Two-electron density-matrix bounds for singlet TaN at 3.4 Å, (8e, 9o)

The bond is stretched from 1.69 to 3.4 Å. H is the Coulomb Hamiltonian of 8 electrons in the 9 natural orbitals of a ¹B₁ CASSCF/def2-SVP (core potential on Ta) solution, with 6 inner orbitals (4 a₁, 1 b₁, 1 b₂) kept full. This finite model is defined by its integrals in double precision, and its lower bounds say nothing about the continuum.

Orbitals (C2v labels; main atomic weights):
1 (a₁): Ta 6sσ
2 (a₁): σ; N 2p 53%, Ta 5d 47%
3 (b₂), 4 (b₁): N 2pπ
5 (a₁): mixed; Ta 5d 77%, N 2p 21%
6 (b₂): Ta 5dπ
7 (a₁): σ*; Ta 5d 74%, N 2p 25%
8 (a₂): Ta 5dδ
9 (b₁): Ta 5dπ

The determinant Φ with occupations |220200020⟩ lies at −110.2474 hartree. E is H's lowest singlet eigenvalue, in millihartree (mEh) from there, and −E will be called the correlation energy. How closely does each positivity condition bound E, and what does it forbid?

Energy bounds are rounded outwards (lower ones down, upper ones up). The gaps and percentages that follow come from the printed numbers.

⟨H⟩ is linear in the one- and two-electron density matrices (the moments), so its minimum under conditions that every state obeys is a lower bound, here certified in interval arithmetic. The minimizing moments are called the optimum. With annihilators a, occupations n = a†a and their total N, ⟨B†B⟩ ≥ 0 for any linear combination B of monomials aa (D), a†a† (Q) or a†a (G). For aaa (T1) or a†aa (T2), the three-electron terms cancel in ⟨B†B + BB†⟩ ≥ 0. The moments are spin-invariant, and obey the sum rules ⟨X(N − 8)⟩ = ⟨XS_z⟩ = 0 for X = 1 or a†a. So the 8 electrons form 10 singlet and 18 triplet pairs, and the 10 holes 15 and 30. The 498 distinct moments fill blocks of these sizes.
operators | A₁ | A₂ | B₁ | B₂
D, Q, spin 0 | 17 | 8 | 10 | 10
D, Q, spin 1 | 8 | 8 | 10 | 10
G, spin 0 | 25 | 16 | 20 | 20
G, spin 1 | 25 | 16 | 20 | 20
T1, spin 1/2 | 64 | 56 | 60 | 60
T1, spin 3/2 | 16 | 24 | 22 | 22
T2, spin 1/2 | 196 | 169 | 182 | 182
T2, spin 3/2 | 80 | 80 | 82 | 82

Full CI (1,308 ¹B₁ functions) gives a state Ψ with the leading weights |221111000⟩ 0.155, |211111100⟩ 0.117, |221101100⟩ 0.113, |201111200⟩ 0.081, |221100011⟩ 0.073, |201121100⟩ 0.070 and occupations 1.949, 1.180, 1.018, 1.001, 0.864, 0.779, 0.755, 0.231, 0.223. By symmetry Φ has no weight in it, so the correlation energy here includes a change of configuration. Another singlet lies at most about 0.56 mEh higher, so an optimum may resemble a mixture of states more than Ψ. Ψ proves E ≤ −369.79 and is numerically exact, so a lower bound's gap to that is its own slack.

In the ladder, Pauli caps each spin orbital at one electron. An eigenvalue is the least value of a condition's mean square over B with coefficients of norm 1, and the last column has those below −10⁻⁵ of the next two conditions, at each optimum.
conditions | E ≥ | gap | gap over −E | seconds | eigenvalues
D | −4430 | 4060.21 | 1098% | 0.06 | Q −3.0, G −12
D+Pauli | −4412 | 4042.21 | 1093% | 0.07 | Q −1.0, G −6.0
DQ | −2738 | 2368.21 | 640% | 0.1 | G −2.9, T1 −0.50
DG | −401.6 | 31.81 | 8.6% | 0.1 | Q −0.18, T1 −0.11
DQG | −391.2 | 21.41 | 5.8% | 0.2 | T1 −0.080, T2 −0.14
DQG+T1 | −388.19 | 18.40 | 5.0% | 0.4 | T2 −0.080
DQG+T2 | −378.37 | 8.58 | 2.3% | 2.5 | T1 −0.0024
DQG+T1+T2 | −378.33 | 8.54 | 2.3% | 3.4 | –

D alone lets orbital 3 [N 2pπ] hold 3.72 electrons, and Pauli closes 0.4% of the D gap.

The D+Pauli optimum violates Q, for example on orbital 8 [Ta 5dδ]. For B = a†₈↑a†₈↓, B†B = (1−n₈↑)(1−n₈↓) = 1 − n₈↑ − n₈↓ + n₈↑n₈↓ has the mean 0.779 in Ψ, but −0.967 in that optimum. In all, Q closes 41% of the D+Pauli gap. Imposing this inequality alone gives E ≥ −4391, or 1.3% of the gain from Q.

The DQ optimum violates G, for example on orbitals 4 [N 2pπ] and 6 [Ta 5dπ]. For B = a†₄↑a₆↓, B†B = (1−n₄↑)n₆↓ = n₆↓ − n₄↑n₆↓ has the mean 0.099 in Ψ, but −0.770 in that optimum. In all, G closes 99.1% of the DQ gap. Imposing this inequality alone gains next to nothing. All of G on these 2 orbitals gains next to nothing.

The DG optimum violates Q, for example on orbital 1 [Ta 6sσ]. For B = a†₁↑a†₁↓, B†B = (1−n₁↑)(1−n₁↓) = 1 − n₁↑ − n₁↓ + n₁↑n₁↓ has the mean 0.008 in Ψ, but −0.082 in that optimum. In all, Q closes 33% of the DG gap. Imposing this inequality alone gives E ≥ −399.3, or 22% of the gain from Q.

The DQG optimum violates T1, for example on orbitals 3, 4 [N 2pπ] and 6, 9 [Ta 5dπ]. Take B₁ = a₉↑a₆↑a₄↓ and B₂ = a₄↓a₄↑a₃↑ (braces are anticommutators).
rounded mean of | Ψ | DQG
{B₁†, B₁} = n₄↓n₆↑n₉↑ + (1−n₄↓)(1−n₆↑)(1−n₉↑) = 1 − n₄↓ − n₆↑ − n₉↑ + n₄↓n₆↑ + n₄↓n₉↑ + n₆↑n₉↑ | 0.381 | 0.425
{B₂†, B₂} = n₃↑n₄↑n₄↓ + (1−n₃↑)(1−n₄↑)(1−n₄↓) | 0.001 | 0.003
{B₁†, B₂} = [n₄↓ + (1−n₄↓)]a†₆↑a†₉↑a₄↑a₃↑ = a†₆↑a†₉↑a₄↑a₃↑ | 0.000 | −0.085
In the last column the cross term's size exceeds the Cauchy–Schwarz limit √(0.425×0.003) = 0.036. For B = B₁ + 4B₂, ⟨B†B + BB†⟩ = 0.425 + 16×0.003 − 8×0.085 = −0.207, against 0.397 in Ψ. In all, T1 closes 14% of the DQG gap. Imposing this 2×2 block alone gains next to nothing. All of T1 on these 4 orbitals gains next to nothing.

The DQG optimum violates T2, for example on orbitals 4 [N 2pπ], 5 [mixed] and 7 [σ*]. Take B₁ = a†₇↓a₄↓a₄↑ and B₂ = a†₅↓a₄↓a₄↑.
rounded mean of | Ψ | DQG
{B₁†, B₁} = n₄↑n₄↓(1−n₇↓) + (1−n₄↑)(1−n₄↓)n₇↓ = n₇↓ + n₄↑n₄↓ − n₄↑n₇↓ − n₄↓n₇↓ | 0.002 | −0.002
{B₂†, B₂} = n₄↑n₄↓(1−n₅↓) + (1−n₄↑)(1−n₄↓)n₅↓ | 0.001 | −0.004
{B₁†, B₂} = −[n₄↑n₄↓ − (1−n₄↑)(1−n₄↓)]a†₅↓a₇↓ = (1 − n₄↑ − n₄↓)a†₅↓a₇↓ | 0.000 | −0.011
The last column's −0.004 for B₂ is already impossible, and the cross term makes it worse. For B = B₁ + B₂, ⟨B†B + BB†⟩ = −0.002 − 0.004 − 2×0.011 = −0.028, against 0.003 in Ψ. In all, T2 closes 60% of the DQG gap. Imposing this 2×2 block alone gains next to nothing. All of T2 on these 3 orbitals gains next to nothing.

T2 closes 54% of the DQG+T1 gap. Its eigenvalue −0.080 at that optimum belongs to B = 0.37 a†₉↑a₇↑a₆↑ − 0.31 n₆↑a₈↑ + 0.25 n₉↑a₈↑ + 0.23 a†₆↑a₉↑a₅↑ − 0.21 n₇↑a₈↑ + …

The optima's moments, here and above, are uncertified. In this selection, n with no arrow counts both spins, and S is an orbital's spin.
rounded mean of | Ψ | DQG+T1+T2 | DQG+T1 | DQG | DQ
n₁ | 1.949 | 1.850 | 1.856 | 1.847 | 1.000
n₂ | 1.180 | 1.057 | 1.080 | 1.151 | 0.998
n₃ | 1.018 | 1.024 | 1.047 | 1.044 | 0.996
n₄ | 1.001 | 1.014 | 1.026 | 1.019 | 0.999
n₅ | 0.864 | 0.699 | 0.715 | 0.736 | 1.000
n₆ | 0.779 | 0.638 | 0.628 | 0.616 | 0.942
n₇ | 0.755 | 0.638 | 0.630 | 0.628 | 0.998
n₈ | 0.231 | 0.527 | 0.494 | 0.465 | 1.000
n₉ | 0.223 | 0.554 | 0.525 | 0.493 | 0.068
a†₇↑a†₇↓a₂↓a₂↑ | −0.170 | −0.142 | −0.145 | −0.210 | 0.022
a†₅↑a†₅↓a₂↓a₂↑ | −0.156 | −0.113 | −0.121 | −0.134 | −0.058
a†₆↑a†₆↓a₃↓a₃↑ | −0.073 | −0.061 | −0.072 | −0.066 | −0.036
S₄·S₆ | −0.289 | −0.206 | −0.202 | −0.211 | −0.296
S₄·S₅ | −0.233 | −0.150 | −0.160 | −0.217 | −0.123

So −378.33 ≤ E ≤ −369.79.